Raising a lower bound a few Pauli strings at a time: the π electrons of vinyl chloride with its C2–H6 bond stretched to 1.45 Å

Vinyl chloride (C₂H₃Cl, SMILES C=CCl, with its heavy atoms numbered from the left), with its C2–H6 bond stretched from 1.08 to 1.45 Å. Bond lengths in Å: C1–C2 1.32. We keep 4 electrons in 3 localized RHF/6-31G orbitals, and freeze the other 28. Filled in the mean field: 1 = p(Cl), 2 = π(C1–C2). Empty: 3 = π*(C1–C2).

Let a_p and b_p remove an up and a down electron from orbital p, and E_pq = a_p†a_q + b_p†b_q. Then H = Σ h_pq E_pq + ½ Σ (pq|rs) (E_pq E_rs − δ_qr E_ps) is defined by these rounded integrals, with h_pq = h_qp and (pq|rs) = (qp|rs) = (rs|pq). Any others are set to zero. That can drop small repulsion integrals. With that and the rounding, this H is only a model of the active space. Energies are in millihartree.
h11 = −1453, h22 = −1339, h33 = −1042, h12 = −74, h23 = 91
(11|11) = 521, (11|22) = 231, (11|33) = 242, (22|22) = 459, (22|33) = 466, (33|33) = 495
(12|12) = 4, (13|13) = 14, (23|23) = 141
(11|12) = 8, (11|13) = 46, (11|23) = −42, (22|13) = −34, (22|23) = −8, (33|13) = −35, (33|23) = −3
(12|23) = −20, (13|23) = −6

Number the spin orbitals so that c_p = a_p and c_(p+3) = b_p. The Jordan–Wigner transformation gives each a qubit, with c_j = Z_1⋯Z_(j−1)(X_j + iY_j)/2, so that its occupation is (1 − Z_j)/2. Then H is the average of this sum and its image under the exchange of up and down, j ↔ j + 3:
−2605.75 + 728.5 Z1 + 485 Z2 + 164 Z3 − 67 Y1Y2 − 67 X1X2 + 43.5 Y2Y3 + 43.5 X2X3 + 113.5 Z1Z2 + 114 Z1Z3 + 130.25 Z1Z4 + 115.5 Z1Z5 + 121 Z1Z6 + 7 Y1Y3 + 7 X1X3 + 162.5 Z2Z3 + 114.75 Z2Z5 + 233 Z2Z6 + 123.75 Z3Z6 − 18.5 Y1Z2Y3 − 18.5 X1Z2X3 + 21 Z1Y2Y3 + 21 Z1X2X3 − 4 Y1Y2Z4 − 4 X1X2Z4 + 21 Z1Y5Y6 + 21 Z1X5X6 − 3 Y1Y2Z3 − 3 X1X2Z3 + 4 Y2Y3Z5 + 4 X2X3Z5 + 1.5 Y2Y3Z6 + 1.5 X2X3Z6 − 23 Y1Z2Y3Z4 − 23 X1Z2X3Z4 + Y1Y2Y4Y5 + 2 Y1Y2X4X5 − 10 Y1Y2Y5Y6 − 10 Y1Y2X5X6 + 17 Y1Z2Y3Z5 + 17.5 Y1Z2Y3Z6 + X1X2X4X5 − 10 X1X2Y5Y6 − 10 X1X2X5X6 + 17 X1Z2X3Z5 + 17.5 X1Z2X3Z6 + 35.25 Y2Y3Y5Y6 + 70.5 Y2Y3X5X6 + 35.25 X2X3X5X6 − 3 Y1Z2Y3Y5Y6 − 3 Y1Z2Y3X5X6 − 3 X1Z2X3Y5Y6 − 3 X1Z2X3X5X6 + 3.5 Y1Z2Y3Y4Z5Y6 + 7 Y1Z2Y3X4Z5X6 + 3.5 X1Z2X3X4Z5X6

E₀ is the lowest energy of this finite-basis H for N↑ = 2 up and N↓ = 2 down electrons. ⟨H⟩ is linear in the moments, the expectation values of Pauli strings. As H is real, we can take the state to be real. Then strings with an odd number of Y's have moment zero, and so do those that change N↑ by an odd number. We also average the state over the exchange, so that images have the same moment. Minimizing ⟨H⟩ over all values of the moments that meet a chosen set of necessary conditions is a semidefinite program, and gives a lower bound (the moment or sum-of-squares hierarchy, or bootstrap).

The conditions that we impose are:
- Box bounds: every moment is within ±1.
- The square O†O has ⟨O†O⟩ ≥ 0 for every real combination O of the operators in a chosen basis, so that their moment matrix ⟨A†B⟩ is positive semidefinite. The basis can hold 1 and any string that is quadratic in the fermions: a single Z, or X or Y on each of two qubits with Z's between them, times i if it has one Y. The matrix has two blocks: mixed, for those that change N↑ by one, and same-spin, for the others. A moment enters the program when it first appears in H or in a condition, so a larger basis can bring new unknowns. So we test a candidate on the known part of its matrix, leaving out the operators whose products with it are new moments.
- Sum rules: ⟨(2N↑ − 4)P⟩ = ⟨(2N↓ − 4)P⟩ = 0 for every operator P that the basis can hold, where 2N↑ = 3 − Z1 − Z2 − Z3 and 2N↓ = 3 − Z4 − Z5 − Z6.

This H is small enough to diagonalize, so we do that first. To make a trial state, we take the main kets of the exact lowest state, and optimize and round their amplitudes. This trial state, which we don't normalize, gives an upper bound. Its kets give the qubits in order, with Z = 1 on 0 and Z = −1 on 1.
ψ = 100|110110⟩ − 21|101101⟩ − 2|011101⟩ − 2|101011⟩ − |011110⟩ − |110011⟩ − |011011⟩
Its energy is U ≈ −3718.123, and its correlation energy, counted from its first ket, is 30. By the gap we mean U minus the lower bound, and by a gain or loss a rise or fall of the lower bound. We also use E₀ to judge our progress and decide when to stop.

We start with these operators in the basis:
Block same-spin: all but iY1X2, iY1Z2X3, iX1Y2, iX1Z2Y3, iY2X3, iX2Y3, iY4X5, iY4Z5X6, iX4Y5, iX4Z5Y6, iY5X6 and iX5Y6
The bound is then −3847.6.

At each step we look for single operators or small groups that would rule out the current minimizer, and shortlist them, mainly by cheap estimates that use ψ. We try each candidate by solving again, and keep the one that raises the bound most per operator. Those that we show or work through are picked afterwards: the winner, and a sample that favours large gains and violations. Choices are made before rounding, and ties or very near ties are broken arbitrarily. Gains, losses and computed bounds follow from the rounded gaps, so a very small gain or loss shows as zero. Moments, matrix entries, weights and other diagnostics are each rounded from unrounded values, so they can disagree in the last digits, or show as zero when small. Numbers are computed in floating point unless they are called proved. Proved bounds are rounded outwards, and the windows between them come from the printed numbers, as do percentages. By the minimizer we mean the optimal moments, taken near their analytic centre if they aren't unique.

The dual solution is a certificate: it writes ⟨H⟩ as the bound plus nonnegative terms, such as weighted squares. A term's slack is its value in ψ, so the slacks add up to the gap and show where the bound, or ψ, falls short. In a tight certificate, an operator's square can therefore have a large weight only if the operator nearly annihilates ψ. A certificate's split into squares isn't unique, so squares that we quote in different places can come from different splits. In tables, O combines the new operators, and perhaps some already in the basis, so that its square has a negative average at the minimizer.

Step 1. The gap is 129.5. We try 23 candidates, and show 7.
The off-diagonal moments that lower the minimizer's energy most, relative to ψ, are ⟨Y2Y3X5X6⟩ = −0.99 (−0.40 in ψ; coefficient 70.5 in ⟨H⟩, counting every term with this moment), ⟨Y2Y3Y5Y6⟩ = −0.99 (−0.40 in ψ; coefficient 35.25 in ⟨H⟩) and ⟨X2X3X5X6⟩ = −0.99 (−0.40 in ψ; coefficient 35.25 in ⟨H⟩).
add | O | ⟨O†O⟩ | in ψ | gain
iY2X3 | X2X3 − 0.7 iY2X3 + 0.7 Y5Y6 | −0.81 | 0.14 | 105.6
iX2Y3 | Y2Y3 + 0.7 iX2Y3 + 0.7 X5X6 | −0.81 | 0.14 | 105.6
iY4X5 | X2X3 + iY4X5 + 0.9 Y4Y5 + 0.9 Y5Y6 | −0.15 | 1.3 | 0.7
iY4X5, iX4Y5 | iX4Y5 − X5X6 − 0.9 Y2Y3 − 0.9 iY4X5 | −0.26 | 1.3 | 4.6
iY4Z5X6 | X4Z5X6 + 0.7 Y1Z2Y3 − 0.7 iY4Z5X6 | −0.74 | 0.56 | 17.8
iY5X6 | X5X6 + 0.7 Y2Y3 − 0.7 iY5X6 | −0.81 | 0.14 | 105.6
Y2Z3Z4Y5, iX2Z3Z4Y5, X3Z4Z5X6 | Y2Z3Z4Y5 + 0.7 iX2Z3Z4Y5 − 0.7 X3Z4Z5X6 | −0.81 | 0.14 | 95.7
We keep iY2X3. To see why iY2X3 and X2X3 go together, note that iY2X3|110110⟩ = X2X3|110110⟩. So this ket of ψ is annihilated by iY2X3 − X2X3. Its square averages to 0.17 in ψ, against 1.0 for iY2X3 alone. The new certificate has iY2X3 in the square of iY2X3 − 0.81 X2X3 − 0.34 Y5Y6 + 0.1 Z2 + …, with weight 135, and its cross terms with iY2X3 supply 27 of the coefficient 43.5 of ⟨X2X3⟩ in ⟨H⟩.

If a square averages to −v at the minimizer, forcing it up to zero should raise the bound by about kv²/2, where k is its stiffness. A new operator often gains more than that, since it allows other squares too. One extra solve gives the stiffness of every square: 1/k = gᵀ(∇²Φ)⁻¹g, where g is the gradient of that average with respect to the independent moments, and Φ = −μ Σ log det is the interior-point solver's barrier, summed over the blocks and scalar inequalities, at the central path's point with μ = gap/200. These estimates can be a poor guide, so we leave them out of a step's table, or its set of worked examples, if that has an estimate far above the gap.

Step 2. The gap is 23.92. We try 22 candidates, and show 10.
Terms with most slack, taking at most one from each block: the square of Z3 + Z6 + 0.99 Z2 + 0.99 Z5 + … with weight 38 has 16.
Off the diagonal, the energy is lowered most by ⟨Y1Z2Y3Z4⟩ = 0.41 (−0.02 in ψ; coefficient −23 in ⟨H⟩), ⟨X1Z2X3Z4⟩ = 0.41 (−0.02 in ψ; coefficient −23 in ⟨H⟩) and ⟨X1Z2X3Z6⟩ = −0.37 (0.02 in ψ; coefficient 17.5 in ⟨H⟩).
The minimizer has ⟨Y1Z2Y3X4Z5X6⟩ = −0.88 (−0.02 in ψ; coefficient 7 in ⟨H⟩) and ⟨Z1⟩ = −0.97. For O = X1Z2X3 − 0.7 iY1Z2X3 + 0.7 Y4Z5Y6,
⟨O†O⟩ = 1.98 + 1.4⟨Z1⟩ + 1.4⟨Y1Z2Y3X4Z5X6⟩ = 1.98 − 1.36 − 1.23 = −0.61, against 0.56 in ψ.
Adding iY1Z2X3 would give the enlarged matrix the lowest eigenvalue −0.63, whose eigenvector's square has stiffness 54, which suggests a gain of 11. It gains 20.14.
Other candidates:
add | lowest eigenvector of the enlarged matrix | eigenvalue −v | eigenvector's square in ψ | k | kv²/2 | gain
iY1X2 | 0.6 iY1X2 − 0.5 X1X2 + 0.4 Y1Y2 − 0.3 X4X5 + … | −0.39 | 0.34 | 2.4 | 0.18 | 0.99
iX1Z2Y3 | 0.6 iX1Z2Y3 + 0.5 Y1Z2Y3 + 0.4 X1Z2X3 + 0.3 Y4Z5Y6 + … | −0.63 | 0.72 | 46 | 9.1 | 20.22
iY4Z5X6 | 0.6 iY4Z5X6 − 0.5 X4Z5X6 − 0.4 Y4Z5Y6 − 0.3 X1Z2X3 + … | −0.63 | 0.72 | 54 | 11 | 18.39
iX4Z5Y6 | 0.6 iX4Z5Y6 + 0.5 Y4Z5Y6 + 0.4 X4Z5X6 + 0.3 Y1Z2Y3 + … | −0.63 | 0.72 | 46 | 9.1 | 18.12
iX5Y6 | 0.6 iX5Y6 + 0.4 Y5Y6 + 0.3 Y4Z5Y6 − 0.3 X4Z5X6 + … | −0.092 | 0.28 | 14 | 0.06 | 0.91
iY1Z2Z3X4, X1Z2Z3X4, Y3Z4Z5Y6 | 0.7 X1Z2Z3X4 − 0.5 iY1Z2Z3X4 − 0.5 Y3Z4Z5Y6 | −0.31 | 0.25 | 100 | 4.8 | 4.50
Y1Z2Z3Y4, iX1Z2Z3Y4, iY3Z4Z5X6 | 0.7 iX1Z2Z3Y4 + 0.5 Y1Z2Z3Y4 + 0.5 iY3Z4Z5X6 | −0.30 | 0.24 | 93 | 4.2 | 6.27
iY1Z2Z3Z4Z5X6, X3X4, iX3Y4 | 0.7 iX3Y4 − 0.5 X3X4 + 0.5 iY1Z2Z3Z4Z5X6 | −0.31 | 0.25 | 100 | 4.8 | 4.50
X1Z2Z3X4, iX1Z2Z3Y4, Y3Z4Z5Y6 | 0.7 X1Z2Z3X4 − 0.5 iX1Z2Z3Y4 − 0.5 Y3Z4Z5Y6 | −0.31 | 0.25 | 100 | 4.8 | 4.50
We keep iX1Z2Y3. Note that iX1Z2Y3|110110⟩ = −Y1Z2Y3|110110⟩. So this ket of ψ is annihilated by iX1Z2Y3 + Y1Z2Y3. Its square averages to 0.002 in ψ, against 1.0 for iX1Z2Y3 alone. The new certificate has iX1Z2Y3 in the square of iX1Z2Y3 + 0.94 Y1Z2Y3 + 0.37 Z3 + 0.37 Z6 + …, with weight 92.

Step 3. The gap is 3.70. We try 12 candidates.
Off the diagonal, the energy is lowered most by ⟨Y2Y3X5X6⟩ = −0.431 (−0.402 in ψ; coefficient 70.5 in ⟨H⟩), ⟨Y2Y3Y5Y6⟩ = −0.44 (−0.40 in ψ; coefficient 35.25 in ⟨H⟩), ⟨X2X3X5X6⟩ = −0.435 (−0.402 in ψ; coefficient 35.25 in ⟨H⟩) and ⟨Y1Y2⟩ = 0.022 (0.008 in ψ; coefficient −67 in ⟨H⟩).
As a check, we then solve for each operator not yet in block same-spin, with these gains: iY1X2 → 0.05; iY1Z2X3 → 0.68; iX1Y2 → 0.05; iX2Y3 → 0.52; iY4X5 → 0.04; iY4Z5X6 → 0.68; iX4Y5 → 0.05; iX4Z5Y6 → 0.00; iY5X6 → 0.00; iX5Y6 → 0.47.
The best of these is also the best of our candidates. We keep iY1Z2X3. Note that iY1Z2X3|110110⟩ = X1Z2X3|110110⟩. So this ket of ψ is annihilated by iY1Z2X3 − X1Z2X3. Its square averages to 0.002 in ψ, against 1.0 for iY1Z2X3 alone. The new certificate has iY1Z2X3 in the square of iY1Z2X3 − X1Z2X3 + 0.61 iX1Z2Y3 + 0.6 Y1Z2Y3 + …, with weight 110.

Step 4. The gap is 3.02. We try 6 candidates, and show 5.
Terms with most slack: the square of Z6 + Z3 − 0.28 iY1Z2X3 − 1.41 + … with weight 4.3 has 1.8.
Gains from some candidates: iY1X2 → 0.05; iX1Y2 → 0.05; iX2Y3 → 0.09; iY4X5 → 0.04; iX4Y5 → 0.05.
A larger group can help where its members can't. So when progress is slow, we may also add many of a block's operators at once, and repeatedly drop those that the certificate needs least. Of the groups along the way that are small enough for one step (never over 14) and keep over 15% of the gain that the pruning starts with, we take the one that gains most per operator. Blocks that lack fewer than four operators are left out. A dash means that the operators added gain too little to be worth pruning, or that pruning left no such group.
block | missing operators | gain from all | group left by pruning | its gain | per operator
same-spin | 9 | 0.63 | iX1Y2, iY4X5 | 0.49 | 0.25
mixed | 36 | 3.00 | iY1Z2Z3X4, Y1Z2Z3Y4, X1Z2Z3X4, iX1Z2Z3Y4, iY2Z3Z4Z5X6, X2Z3Z4Z5X6, iX2Z3Z4Z5Y6, Y3Y4, Y3Z4Y5 | 2.77 | 0.31
We keep iY1Z2Z3X4, Y1Z2Z3Y4, X1Z2Z3X4, iX1Z2Z3Y4, iY2Z3Z4Z5X6, X2Z3Z4Z5X6, iX2Z3Z4Z5Y6, Y3Y4 and Y3Z4Y5.

Step 5. The gap is 0.248. We try 26 candidates, and show 10.
(a) The minimizer has ⟨Y2Y3Y5Y6⟩ = −0.40476 (−0.4018 in ψ; coefficient 35.25 in ⟨H⟩), ⟨Z2⟩ = −0.91361 and ⟨Y1Z2Y3Y5Y6⟩ = 0.0437. For O = Y2Y3 + 0.91 iX2Y3 + 0.4 Y5Y6 − 0.04 Y4Z5Y6,
⟨O†O⟩ = 1.9897 + 1.82⟨Z2⟩ + 0.8⟨Y2Y3Y5Y6⟩ − 0.08⟨Y1Z2Y3Y5Y6⟩ = 1.98970 − 1.66277 − 0.32381 − 0.00350 = −0.00038, against 0.00014 in ψ.
Adding iX2Y3 would give eigenvalue −0.00044 and stiffness 100000, so we expect 0.010. It gains 0.021.
(b) The minimizer has ⟨Y1Y2X4X5⟩ = −0.62 (0.00 in ψ; coefficient 2 in ⟨H⟩) and ⟨Z1⟩ = −1.00. For O = Y1Y2 + 0.8 iX1Y2 + 0.5 X4X5,
⟨O†O⟩ = 1.89 + 1.6⟨Z1⟩ + ⟨Y1Y2X4X5⟩ = 1.89 − 1.60 − 0.62 = −0.33, against 0.30 in ψ.
Adding iX1Y2 would give eigenvalue −0.23 and stiffness 0.020, so we expect 0.001. It gains 0.012.
Gains from other candidates: iX4Y5 → 0.008; iX5Y6 → 0.020; iY1Z2Z3Z4X5 and X1Z2Z3Z4X5 → 0.002; X1Z2Z3Z4Z5X6 → 0.006; iX1Z2Z3Z4Z5Y6 → 0.001; iY2Z3Z4X5 → 0.001; Y2Z3Z4Y5 → 0.001; iX3Z4Z5Y6 → 0.004.
We keep iX2Y3.

Step 6. The gap is 0.227. We try 28 candidates, and show 6.
(a) The minimizer has ⟨Y1Y2X4X5⟩ = −0.74 (0.00 in ψ; coefficient 2 in ⟨H⟩) and ⟨Z1⟩ = −1.00. For O = X4X5 − 0.8 iY4X5 + 0.6 Y1Y2,
⟨O†O⟩ = 2 + 1.6⟨Z1⟩ + 1.2⟨Y1Y2X4X5⟩ = 2.00 − 1.60 − 0.89 = −0.49, against 0.41 in ψ.
Adding iY4X5 would bring in the new moments ⟨X1Z2Y3Y4X5⟩, ⟨Y1X2Y5X6⟩ and ⟨Y1X2X5Y6⟩, and give eigenvalue −0.35 and stiffness 0.012, so we expect 0.001. It gains 0.002.
(b) The minimizer has ⟨X1X2Z6⟩ = 0.017 (−0.008 in ψ; coefficient 0 in ⟨H⟩), ⟨Z1⟩ = −0.998, ⟨Y1Y2⟩ = 0.010 and ⟨Z2Z6⟩ = −0.997. For O = iY1Z2Z3Z4Z5X6 − X1Z2Z3Z4Z5X6 + Y2Z3Z4Z5Y6 − X2Z3Z4Z5X6,
⟨O†O⟩ = 4 + 2⟨Z1⟩ − 2⟨Y1Y2⟩ − 2⟨X1X2Z6⟩ + 2⟨Z2Z6⟩ = 4.000 − 1.996 − 0.020 − 0.034 − 1.994 = −0.044, against 0.0046 in ψ.
Adding iY1Z2Z3Z4Z5X6, X1Z2Z3Z4Z5X6 and Y2Z3Z4Z5Y6 would bring in the new moments ⟨X1Z2Y3Y4X5⟩, ⟨X1Z2Y3Y5X6⟩ and ⟨X2Y3Y5X6⟩, and give eigenvalue −0.013 and stiffness 100, so we expect 0.008. They gain 0.031, and separately they gain 0.003, 0.005 and 0.000.
Gains from other candidates: iY1X2 → 0.004; iX1Y2 → 0.005; iX4Y5 → 0.005; iY2Z3Z4X5 → 0.000.
We keep iY1Z2Z3Z4Z5X6, X1Z2Z3Z4Z5X6 and Y2Z3Z4Z5Y6. Note that iY1Z2Z3Z4Z5X6|110110⟩ = X1Z2Z3Z4Z5X6|110110⟩. So this ket of ψ is annihilated by iY1Z2Z3Z4Z5X6 − X1Z2Z3Z4Z5X6. Its square averages to 0.002 in ψ, against 1.0 for iY1Z2Z3Z4Z5X6 alone. The new certificate has iY1Z2Z3Z4Z5X6 in the square of X1Z2Z3X4 − 0.98 iY1Z2Z3X4 − 0.85 iX1Z2Z3Y4 − 0.67 X1Z2Z3Z4Z5X6 + 0.66 iY1Z2Z3Z4Z5X6 + …, with weight 18.

Step 7. The gap is 0.196. We try 36 candidates.
Terms with most slack: the square of Y2Y3 + 0.94 iX2Y3 − 0.67 X1Z2X3 + 0.66 iY1Z2X3 + … with weight 57 has 0.10; the square of iY1Z2Z3X4 + 0.98 Y1Z2Z3Y4 − 0.98 X1Z2Z3X4 + 0.97 iX1Z2Z3Y4 + … with weight 34 has 0.040.
As a check, we then solve for each operator not yet in block same-spin, with these gains: iY1X2 → 0.005; iX1Y2 → 0.005; iY4X5 → 0.006; iY4Z5X6 → 0.000; iX4Y5 → 0.006; iX4Z5Y6 → 0.001; iY5X6 → 0.010; iX5Y6 → 0.000.
And for each not yet in block mixed: iY1Z2Z3Z4X5 → 0.000; Y1Z2Z3Z4Y5 → 0.001; Y1Z2Z3Z4Z5Y6 → 0.001; X1Z2Z3Z4X5 → 0.000; iX1Z2Z3Z4Y5 → 0.000; iX1Z2Z3Z4Z5Y6 → 0.004; iY2Z3X4 → 0.001; Y2Z3Y4 → 0.000; iY2Z3Z4X5 → 0.000; Y2Z3Z4Y5 → 0.000; X2Z3X4 → 0.000; iX2Z3Y4 → 0.000; X2Z3Z4X5 → 0.000; iX2Z3Z4Y5 → 0.000; iY3X4 → 0.002; iY3Z4X5 → 0.001; iY3Z4Z5X6 → 0.017; Y3Z4Z5Y6 → 0.006; X3X4 → 0.001; iX3Y4 → 0.001; X3Z4X5 → 0.006; iX3Z4Y5 → 0.001; X3Z4Z5X6 → 0.015; iX3Z4Z5Y6 → 0.007.
The best of these is also the best of our candidates. We keep iY3Z4Z5X6.

Step 8. The gap is 0.179. We try 36 candidates, and show 9.
(a) The minimizer has ⟨Y1Y2X4X5⟩ = 0.43 (0.00 in ψ; coefficient 2 in ⟨H⟩) and ⟨Z1⟩ = −1.00. For O = Y1Z2Z3Y4 + 0.9 iY1Z2Z3X4 + 0.4 X2Z3Z4X5,
⟨O†O⟩ = 1.97 + 1.8⟨Z1⟩ − 0.8⟨Y1Y2X4X5⟩ = 1.970 − 1.800 − 0.344 = −0.174, against 0.17 in ψ.
Adding X2Z3Z4X5 would bring in the new moments ⟨X1Y2Y4X5⟩ and ⟨X1Y2Y5X6⟩, and give eigenvalue −0.11 and stiffness 0.035, so we expect less than 0.001. It gains 0.000. The new minimizer satisfies this square mainly by moving ⟨Y1Y2X4X5⟩ from 0.43 to 0.04.
(b) The minimizer has ⟨Y1Z2X3Y4Z5X6⟩ = −0.025 (0.02 in ψ; coefficient 0 in ⟨H⟩), ⟨X1Z2X3X4Z5X6⟩ = −0.032 (−0.019 in ψ; coefficient 3.5 in ⟨H⟩) and ⟨Z1⟩ = −0.998. For O = iY1Z2Z3Z4Z5X6 − X1Z2Z3Z4Z5X6 + iY3X4 + Y3Y4,
⟨O†O⟩ = 4 + 4⟨Z1⟩ + 2⟨Y1Z2X3Y4Z5X6⟩ + 2⟨X1Z2X3X4Z5X6⟩ = 4.000 − 3.992 − 0.050 − 0.064 = −0.106, against 0.005 in ψ.
Adding iY3X4 would bring in the new moment ⟨Y1Z2X3Y5X6⟩, and give eigenvalue −0.038 and stiffness 9.2, so we expect 0.007. It gains 0.081.
Gains from other candidates: iY4Z5X6 → 0.081; iX4Y5 → 0.001; iX4Z5Y6 → 0.001; iY2Z3Z4X5 → 0.000; Y2Z3Z4Y5 → 0.000; iX2Z3Z4Y5 → 0.001; iX3Z4Z5Y6 → 0.077.
We keep iY3X4. Note that iY3X4|110110⟩ = −Y3Y4|110110⟩. So this ket of ψ is annihilated by iY3X4 + Y3Y4. Its square averages to 0.002 in ψ, against 1.0 for iY3X4 alone. The new certificate has iY3X4 in the square of Y3Y4 + 0.98 iY3X4 + 0.92 iX1Z2Z3Y4 − 0.85 X1Z2Z3X4 + …, with weight 2.9, and its cross terms with iY3X4 supply −5.2 of the coefficient −23 of ⟨X1Z2X3Z4⟩ in ⟨H⟩.

Step 9. The gap is 0.098. We try 34 candidates, and show 7.
Terms with most slack: the square of Y2Y3 + 0.93 iX2Y3 − 0.84 Z3 − 0.83 Z2 + … with weight 69 has 0.079.
add | eigenvector | −v | in ψ | k | kv²/2 | gain
iX4Z5Y6 | 0.5 Y4Z5Y6 + 0.5 iX4Z5Y6 + 0.5 iY2X3 − 0.5 X2X3 + … | −0.000085 | 0.000054 | 35000 | <0.001 | 0.000
iY5X6 | 0.5 iY5X6 − 0.5 iX2Y3 − 0.4 Y2Y3 − 0.4 X5X6 + … | −0.0015 | 0.00013 | 4900 | 0.006 | 0.006
iY2Z3X4, X2Z3X4 | 0.6 iX1Z2Z3Y4 + 0.5 Y1Z2Z3Y4 − 0.4 iY1Z2Z3X4 + 0.3 iX2Z3Z4Z5Y6 + … | −0.00078 | 0.00014 | 7800 | 0.002 | 0.015
Y2Z3Y4, iX2Z3Y4 | 0.6 iY1Z2Z3X4 − 0.5 X1Z2Z3X4 − 0.3 iX1Z2Z3Y4 − 0.3 Y1Z2Z3Y4 + … | −0.00072 | 0.000088 | 15000 | 0.004 | 0.014
Y2Z3Z4Y5, iX2Z3Z4Y5, Y3Z4Z5Y6 | 0.5 X1Z2Z3X4 − 0.5 iY1Z2Z3X4 − 0.5 Y2Z3Z4Y5 − 0.4 Y3Z4Z5Y6 + … | −0.027 | 0.0041 | 0.22 | <0.001 | 0.004
Y2Z3Z4Y5, Y3Z4Z5Y6 | 0.6 X1Z2Z3X4 − 0.5 Y3Z4Z5Y6 + 0.4 iY3Z4Z5X6 − 0.3 iX1Z2Z3Y4 + … | −0.024 | 0.0044 | 0.088 | <0.001 | 0.002
X2Z3Z4X5 | 0.8 Y1Z2Z3Y4 + 0.4 iX1Z2Z3Y4 + 0.4 iY1Z2Z3X4 − 0.08 X2Z3Z4X5 + … | −0.0053 | 0.0070 | 0.50 | <0.001 | 0.000
We keep iY2Z3X4 and X2Z3X4.

Step 10. The gap is 0.083. We try 33 candidates, and show 11.
(a) The minimizer has ⟨Y1Y2X4X5⟩ = −0.15 (0.00 in ψ; coefficient 2 in ⟨H⟩), ⟨Z1⟩ = −0.999, ⟨Z2⟩ = −0.91 and ⟨Z1Z2⟩ = 0.91. For O = Y1Y2 + 0.9 iX1Y2 + 0.1 iY1X2 + 0.1 X4X5,
⟨O†O⟩ = 1.83 + 1.8⟨Z1⟩ + 0.2⟨Z2⟩ + 0.2⟨Y1Y2X4X5⟩ + 0.18⟨Z1Z2⟩ = 1.8300 − 1.7982 − 0.1820 − 0.0300 + 0.1638 = −0.0164, against 0.015 in ψ.
Adding iY1X2 and iX1Y2 would give eigenvalue −0.022 and stiffness 0.073, so we expect less than 0.001. They gain 0.061, and separately they gain 0.003 and 0.002.
(b) For O = iY1Z2Z3X4 + Y1Z2Z3Y4 − 0.1 X2Z3Z4X5,
⟨O†O⟩ = 2.01 + 2⟨Z1⟩ + 0.2⟨Y1Y2X4X5⟩ = 2.0100 − 1.9980 − 0.0300 = −0.0180, against 0.013 in ψ.
Adding X2Z3Z4X5 would bring in the new moments ⟨X1Y2Y4X5⟩ and ⟨X1Y2Y5X6⟩, and give eigenvalue −0.014 and stiffness 0.17, so we expect less than 0.001. It gains 0.000. The new minimizer satisfies this square mainly by moving ⟨Y1Y2X4X5⟩ from −0.15 to 0.01.
Gains from other candidates: iX1Y2 → 0.002; iX4Y5 → 0.003; iY5X6 → 0.005; iX5Y6 → 0.005; Y2Z3Y4 and iX2Z3Y4 → 0.024; iY2Z3Z4X5 → 0.000; Y2Z3Z4Y5 → 0.000; Y2Z3Z4Y5 and Y3Z4Z5Y6 → 0.006; iY3Z4X5 → 0.004.
We keep iY1X2 and iX1Y2.

With 22 operators added, the bound is −3718.145 and the gap is 0.022. We stop here, because little is left to gain in this way.

Gains from completing one block: same-spin → 0.002; mixed → 0.005.
Putting every allowed operator into the basis would leave a gap of 0.017.

To see which of the first 9 choices still matter, we take each out of the final basis in turn:
operators | gain when added | loss if removed now
iY2X3 | 105.6 | 0.002
iX1Z2Y3 | 20.22 | 0.322
iY1Z2X3 | 0.68 | 0.023
iY1Z2Z3X4, Y1Z2Z3Y4, X1Z2Z3X4, iX1Z2Z3Y4, iY2Z3Z4Z5X6, X2Z3Z4Z5X6, iX2Z3Z4Z5Y6, Y3Y4, Y3Z4Y5 | 2.77 | 2.368
iX2Y3 | 0.021 | 0.006
iY1Z2Z3Z4Z5X6, X1Z2Z3Z4Z5X6, Y2Z3Z4Z5Y6 | 0.031 | 0.071
iY3Z4Z5X6 | 0.017 | 0.099
iY3X4 | 0.081 | 0.079
iY2Z3X4, X2Z3X4 | 0.015 | 0.001

A cheaper search takes the candidate with the highest score per operator at each step, without trying the others. Let −v be the lowest eigenvalue that the candidate's block would have at the minimizer, and s the average in ψ of that eigenvector's square. From the same start, each score picks up to 13 operators, and stops sooner if it finds no candidate that fits. These are its picks, and the gap after each:
By the violation v: iY1Z2X3 → 111.7; iY2X3 → 3.78; iX1Z2Y3 → 3.02; iY1X2 → 2.971; iX1Y2 → 2.486; iX2Y3 → 2.390.
By the relative violation v/(v + s): iY2X3 → 23.92; iX1Y2 → 23.33; iY1X2 → 21.99; iX1Z2Y3 → 3.10; iY4Z5X6 → 2.511; iX2Y3 → 2.420; iX4Z5Y6 → 2.390; iY1Z2X3 → 2.390.
By their product v²/(v + s): iY2X3 → 23.92; iX1Z2Y3 → 3.70; iY4Z5X6 → 3.02; iY1X2 → 2.972; iX1Y2 → 2.511; iX2Y3 → 2.420; iY1Z2X3 → 2.390.
By the estimate kv²/2, capped at gap × v/(v + s): iY2X3 → 23.92; iY1Z2X3 → 3.78; iX4Z5Y6 → 3.15; iX5Y6 → 2.928; iY1X2 → 2.882; iX4Y5 → 2.390.
The search above, which also added many operators at once and pruned them, left 0.227 after 13 operators.

The sum-of-squares certificate for the conditions that we chose, rounded to rational numbers and verified in exact arithmetic, proves E₀ ≥ −3718.145. These are some of its main squares:
weight | operator | slack
144 | X2X3 − 0.96 iY2X3 − 0.29 iX1Y2 − 0.27 Y1Y2 + … | 0.008
132 | iY1Z2X3 − X1Z2X3 + 0.48 Z2 + 0.47 Z3 + … | 0.007
59 | iY1Z2Z3X4 − X1Z2Z3X4 + 0.9 Y1Z2Z3Y4 + 0.89 iX1Z2Z3Y4 + … | 0.003
32 | X2Z3Z4Z5X6 − 0.8 iY2Z3Z4Z5X6 − 0.41 Y3Z4Y5 + 0.27 Y1Z2Z3Y4 + … | 0.003
3.6 | Y3Y4 + 0.98 iY3X4 + 0.91 iX1Z2Z3Y4 + 0.88 Y1Z2Z3Y4 + … | 0.001
2.1 | Z2 − 0.97 Z5 + 0.81 Z3 − 0.8 Z6 + … | 0.0001

With the trial state, we have proved −3718.145 ≤ E₀ ≤ −3718.122, a window of 0.023, or 0.077% of ψ's correlation energy. Our earlier diagonalization gave E₀ ≈ −3718.139, so the lower bound is off by 0.006 and the upper by 0.017.